The order of the low levels of LiH₂³⁺ (line, R = 2.5 bohr)

Two electrons move in the continuum around fixed nuclei: Li, H(1) and H(2) lie on a line in that order, with spacing R, where R = 2.5. In atomic units Ĥ = h₁ + h₂ + 1/r₁₂, with h = −∇²/2 − 3/r_Li − 1/r_H(1) − 1/r_H(2). Energies omit the nuclear repulsion, 1/2.5 + 3/2.5 + 3/5 = 2.2. The point group is C∞v, of whose rotations about the z axis only multiples of 45° are used to sort the states. Levels are numbered 1¹Σ⁺, 2¹Σ⁺, … in each sector. How much of their order can be proved?

Bounds are rounded outwards (lower ones down, upper ones up). Gaps come from the printed numbers.

The states of h below −0.537 are counted by the eigenvalues above 1 of its Birman–Schwinger kernel. Expanding that in 1950 Sturmians, with a bound on the rest, shows that eigenvalue number 34 is at most 0.984, so there are only 33: 11×σ + 7×π + 3×δ + φ. Gaussian orbitals |i⟩ approximate those, and 5×σ + 2×π more allow for correlation. Bounds on their residuals prove h ≥ Σ eᵢ|i⟩⟨i| − 0.537(1 − P), where P projects on all 42. These are the main ones used below, with their radius about the centre of charge, their mean inverse distance from each kind of centre (which shows where they sit) and their e:

orbital | √⟨r²⟩ | ⟨1/r_Li⟩ | ⟨1/r_H(1)⟩ | ⟨1/r_H(2)⟩ | e
1σ | 1.60 | 3.00 | 0.40 | 0.20 | −5.109
2σ | 1.50 | 0.57 | 1.01 | 0.34 | −2.141
1π | 2.15 | 0.76 | 0.40 | 0.21 | −1.702
3σ | 2.75 | 0.46 | 0.57 | 0.69 | −1.596
4σ | 2.9 | 0.78 | 0.30 | 0.18 | −1.577
5σ | 3.1 | 0.42 | 0.67 | 0.71 | −1.292
2π | 2.8 | 0.39 | 0.47 | 0.31 | −1.168

Without repulsion a configuration has its bare energy, the sum of its e. A state with an electron outside P is only known to lie above −5.109 − 0.537 = −5.646, a ceiling on every bound from these orbitals. Bazley's projection restores part of the repulsion: by Cauchy–Schwarz, 1/r₁₂ is at least the operator that is (Q r₁₂ Q)⁻¹ on a set Q of configurations and 0 elsewhere, so that replacement lowers every level. Here Q holds all 1764 products, and the true Ĥ in the same space gives upper bounds (28 s). Each gap is relative to the level's distance below the one-electron ion at −5.101.

level | leading configuration (uncertified) | its bare energy | lower | upper | gap
1¹Σ⁺ | (1σ)² 96% | −5.109 − 5.109 = −10.218 | −8.642 | −8.470 | 5.1%
1³Σ⁺ | 1σ 2σ 92% | −5.109 − 2.141 = −7.250 | −6.791 | −6.779 | 0.72%
2¹Σ⁺ | 1σ 2σ 87% | −5.109 − 2.141 = −7.250 | −6.772 | −6.755 | 1.0%
2³Σ⁺ | 1σ 3σ 72% | −5.109 − 1.596 = −6.705 | −6.374 | −6.356 | 1.4%
3¹Σ⁺ | 1σ 3σ 64% | −5.109 − 1.596 = −6.705 | −6.358 | −6.335 | 1.9%
1³Π | 1σ 1π 86% | −5.109 − 1.702 = −6.811 | −6.216 | −6.197 | 1.7%
1¹Π | 1σ 1π 77% | −5.109 − 1.702 = −6.811 | −6.188 | −6.161 | 2.5%
3³Σ⁺ | 1σ 4σ 85% | −5.109 − 1.577 = −6.686 | −6.133 | −6.110 | 2.3%
4¹Σ⁺ | 1σ 4σ 75% | −5.109 − 1.577 = −6.686 | −6.085 | −6.038 | 5.0%
4³Σ⁺ | 1σ 5σ 66% | −5.109 − 1.292 = −6.401 | −5.972 | −5.945 | 3.2%
5¹Σ⁺ | 1σ 5σ 52% | −5.109 − 1.292 = −6.401 | −5.941 | −5.906 | 4.3%
2³Π | 1σ 2π 77% | −5.109 − 1.168 = −6.277 | −5.933 | −5.915 | 2.2%
2¹Π | 1σ 2π 67% | −5.109 − 1.168 = −6.277 | −5.921 | −5.898 | 2.9%

The same calculation puts every other level at −5.836 or above, so exactly 5·1 + 2·2 + 4·3 + 2·6 = 33 states lie lower, counting each level's spin and spatial degeneracy. The proved order is 1¹Σ⁺ < 1³Σ⁺ < 2¹Σ⁺ < {2³Σ⁺, 3¹Σ⁺} < 1³Π < 1¹Π < 3³Σ⁺ < 4¹Σ⁺ < 4³Σ⁺ < {5¹Σ⁺, 2³Π, 2¹Π}, with overlapping enclosures in braces. Repulsion puts 3¹Σ⁺ below 1¹Π, although 1σ 3σ starts 0.106 above 1σ 1π.

Separate Temple–Lehmann bounds with correlated Gaussians narrow 1¹Σ⁺ to [−8.48448288, −8.48447445], 1³Σ⁺ to [−6.780046, −6.779931] and 1³Π to [−6.200214, −6.199707].

Where one configuration makes up at least half of both a triplet and a singlet of the same symmetry, the best of these enclosures test Hund's rule. The means are those of the pure configuration in each spin:

configuration | levels | ⟨r₁₂⟩ | ⟨1/r₁₂⟩ | singlet − triplet | lower level
1σ 2σ | 1³Σ⁺, 2¹Σ⁺ | 2.30, 2.26 | 0.513, 0.571 | [0.007931, 0.025046] | triplet
1σ 3σ | 2³Σ⁺, 3¹Σ⁺ | 3.46, 3.42 | 0.413, 0.467 | [−0.002, 0.039] | undecided
1σ 1π | 1³Π, 1¹Π | 1.77, 1.68 | 0.683, 0.786 | [0.011707, 0.039214] | triplet
1σ 4σ | 3³Σ⁺, 4¹Σ⁺ | 1.96, 1.91 | 0.613, 0.742 | [0.025, 0.095] | triplet
1σ 5σ | 4³Σ⁺, 5¹Σ⁺ | 3.68, 3.66 | 0.386, 0.426 | [0.004, 0.066] | triplet
1σ 2π | 2³Π, 2¹Π | 3.26, 3.25 | 0.375, 0.394 | [−0.006, 0.035] | undecided